A wire network of eight cells at flux 1/8 per square

· 1 · · · ·
· 1 · · · ·
2 2 3 4 5 6
7 7 3 · · ·
8 · · · · ·

Equal digits mark the unit squares of one cell, and thin wires follow the cells' outlines. With f = 1/8 flux quanta per square, bound the lowest eigenvalue λ of (−i d/ds − a)², where a is the vector potential along a wire and junctions are Kirchhoff. In a superconductor, λ sets the Little–Parks shift of Tc.

Bounds are rounded outwards (lower ones down, upper ones up). Percentages come from the printed bounds.

From the picture's lower left corner, the junctions are at A(1, 3), B(2, 3), C(3, 3), D(4, 3), E(5, 3), F(0, 2), G(2, 2), H(3, 2), I(4, 2), J(5, 2), K(0, 1), L(1, 1), M(2, 1). A ring of length P whose flux is δ from an integer costs at least (2πδ/P)². Share out each wire's kinetic energy among rings:

cells enclosed | wires | P | flux | level | share | share×level ≥
1 | AB AB′ | 6 | 1/4 | π²/144 | 1/3 | 0.0228
4 | CD CH DI HI | 4 | 1/8 | π²/256 | 1/3 | 0.0128
5 | DE DI EJ IJ | 4 | 1/8 | π²/256 | 1/6 | 0.0064
6 | EJ EJ′ | 4 | 1/8 | π²/256 | 1/2 | 0.0192
8 | KL KL′ | 4 | 1/8 | π²/256 | 2/3 | 0.0257
1, 2 | AB′ AF BG FG | 10 | 1/2 | π²/100 | 1/3 | 0.0328
2, 3 | AB AF BC CH FG GM HM | 10 | 1/2 | π²/100 | 1/6 | 0.0164
2, 7 | AB AF BG FK GM KL LM | 8 | 1/2 | π²/64 | 1/6 | 0.0257
3, 4 | BC BG CD DI GM HI HM | 8 | 3/8 | 9π²/1024 | 1/6 | 0.0144
3, 7 | BC BG CH FG FK HM KL LM | 10 | 1/2 | π²/100 | 1/6 | 0.0164
4, 5 | CD CH DE EJ HI IJ | 6 | 1/4 | π²/144 | 1/6 | 0.0114
5, 6 | DE DI EJ′ IJ | 6 | 1/4 | π²/144 | 1/3 | 0.0228
7, 8 | FG FK GM KL′ LM | 8 | 3/8 | 9π²/1024 | 1/3 | 0.0289
3, 4, 5 | BC BG CD DE EJ GM HI HM IJ | 10 | 1/2 | π²/100 | 1/6 | 0.0164
4, 5, 6 | CD CH DE EJ′ HI IJ | 8 | 3/8 | 9π²/1024 | 1/6 | 0.0144

No wire's shares may exceed 1 in all, and each wire collects share×level from every ring through it. The phase θ is for later.

wire | cells beside it | ℓ | θ = 2πf∫x dy | share used | cost per probability
AB | 1, 2 | 1 | 0 | 2/3 | 0.0228 + 0.0164 + 0.0257 = 0.0649
AB′ | 1 | 5 | −π/2 | 2/3 | 0.0228 + 0.0328 = 0.0556
AF | 2 | 2 | 0 | 2/3 | 0.0328 + 0.0164 + 0.0257 = 0.0749
BC | 3 | 1 | 0 | 2/3 | 0.0164 + 0.0144 + 0.0164 + 0.0164 = 0.0636
BG | 2, 3 | 1 | −π/2 | 1 | 0.0328 + 0.0257 + 0.0144 + 0.0164 + 0.0164 = 0.1057
CD | 4 | 1 | 0 | 1 | 0.0128 + 0.0144 + 0.0114 + 0.0164 + 0.0144 = 0.0694
CH | 3, 4 | 1 | −3π/4 | 1 | 0.0128 + 0.0164 + 0.0164 + 0.0114 + 0.0144 = 0.0714
DE | 5 | 1 | 0 | 1 | 0.0064 + 0.0114 + 0.0228 + 0.0164 + 0.0144 = 0.0714
DI | 4, 5 | 1 | −π | 1 | 0.0128 + 0.0064 + 0.0144 + 0.0228 = 0.0564
EJ | 5, 6 | 1 | −5π/4 | 1 | 0.0064 + 0.0192 + 0.0114 + 0.0164 = 0.0534
EJ′ | 6 | 3 | −3π/2 | 1 | 0.0192 + 0.0228 + 0.0144 = 0.0564
FG | 2, 7 | 2 | 0 | 1 | 0.0328 + 0.0164 + 0.0164 + 0.0289 = 0.0945
FK | 7 | 1 | 0 | 2/3 | 0.0257 + 0.0164 + 0.0289 = 0.0710
GM | 3, 7 | 1 | −π/2 | 1 | 0.0164 + 0.0257 + 0.0144 + 0.0289 + 0.0164 = 0.1018
HI | 4 | 1 | 0 | 1 | 0.0128 + 0.0144 + 0.0114 + 0.0164 + 0.0144 = 0.0694
HM | 3 | 2 | −3π/4 | 2/3 | 0.0164 + 0.0144 + 0.0164 + 0.0164 = 0.0636
IJ | 5 | 1 | 0 | 1 | 0.0064 + 0.0114 + 0.0228 + 0.0164 + 0.0144 = 0.0714
KL | 7, 8 | 1 | 0 | 1 | 0.0257 + 0.0257 + 0.0164 = 0.0678
KL′ | 8 | 3 | π/4 | 1 | 0.0257 + 0.0289 = 0.0546
LM | 7 | 1 | 0 | 2/3 | 0.0257 + 0.0164 + 0.0289 = 0.0710

The cheapest wire bounds the whole, so λ ≥ 0.0534, set by EJ. From above, London's trial state has constant modulus. If its phase winds (0, 0, 0, 0, 0, 0, 0, 0) times around the cells, its loop currents 2πj obey Kirchhoff's equations, with lengths as resistances and winding − flux as the source:

6j₁ − j₂ = −1/4
−j₁ + 6j₂ − j₃ − 2j₇ = −1/4
−j₂ + 6j₃ − j₄ − j₇ = −1/4
−j₃ + 4j₄ − j₅ = −1/8
−j₄ + 4j₅ − j₆ = −1/8
−j₅ + 4j₆ = −1/8
−2j₂ − j₃ + 6j₇ − j₈ = −1/4
−j₇ + 4j₈ = −1/8

Thus j ≈ (−0.05805, −0.09828, −0.08564, −0.06758, −0.05969, −0.04617, −0.09799, −0.05575), and Σj×(right side) ≈ 0.11364. Times 4π², over the total length 31, this gives λ ≤ 0.1448. The windings (0, 1, 0, 0, 0, 0, 0, 0) give the next-lowest value, 0.1592.

Solving on each wire gives an exact count. The levels below k² number Σ⌊kℓ/π⌋ plus the negative pivots of the Hermitian matrix with diagonal Σ cot kℓ and off-diagonals −Σexp(iθ)/sin kℓ.

Here every kℓ is below π, so only the pivots count.

k | pivots, A to M | count
0.3228 | 4.27, 6.37, 7.41, 7.63, 5.36, 4.67, 4.79, 5.50, 4.79, 0.363, 3.91, 2.36, 0.0021 | 0
0.3229 | 4.27, 6.36, 7.40, 7.62, 5.36, 4.67, 4.79, 5.50, 4.79, 0.361, 3.90, 2.35, −0.014 | 1

The count gives 0.104199 ≤ λ ≤ 0.104265. The rings reach 51% of that upper bound, and London's exceeds it by 39%.

The three methods at this and other fields:

flux f | rings' bound, best shares | λ | London's bound | windings
1/20 | 0.0117 | 0.0227 to 0.0228 | 0.0232 | (0, 0, 0, 0, 0, 0, 0, 0)
1/10 | 0.0379 | 0.0800 to 0.0801 | 0.0927 | (0, 0, 0, 0, 0, 0, 0, 0)
1/8 | 0.0569 | 0.104199 to 0.104265 | 0.145 | (0, 0, 0, 0, 0, 0, 0, 0)
1/5 | 0.0860 | 0.192 to 0.193 | 0.235 | (0, 1, 0, 0, 0, 0, 0, 0)
3/10 | 0.0960 | 0.213 to 0.214 | 0.275 | (1, 0, 1, 0, 0, 0, 1, 0)
2/5 | 0.0531 | 0.130 to 0.131 | 0.252 | (1, 1, 1, 0, 1, 0, 1, 0)
1/2 | 0.0310 | 0.0736 to 0.0737 | 0.267 | (1, 1, 1, 0, 1, 0, 1, 1)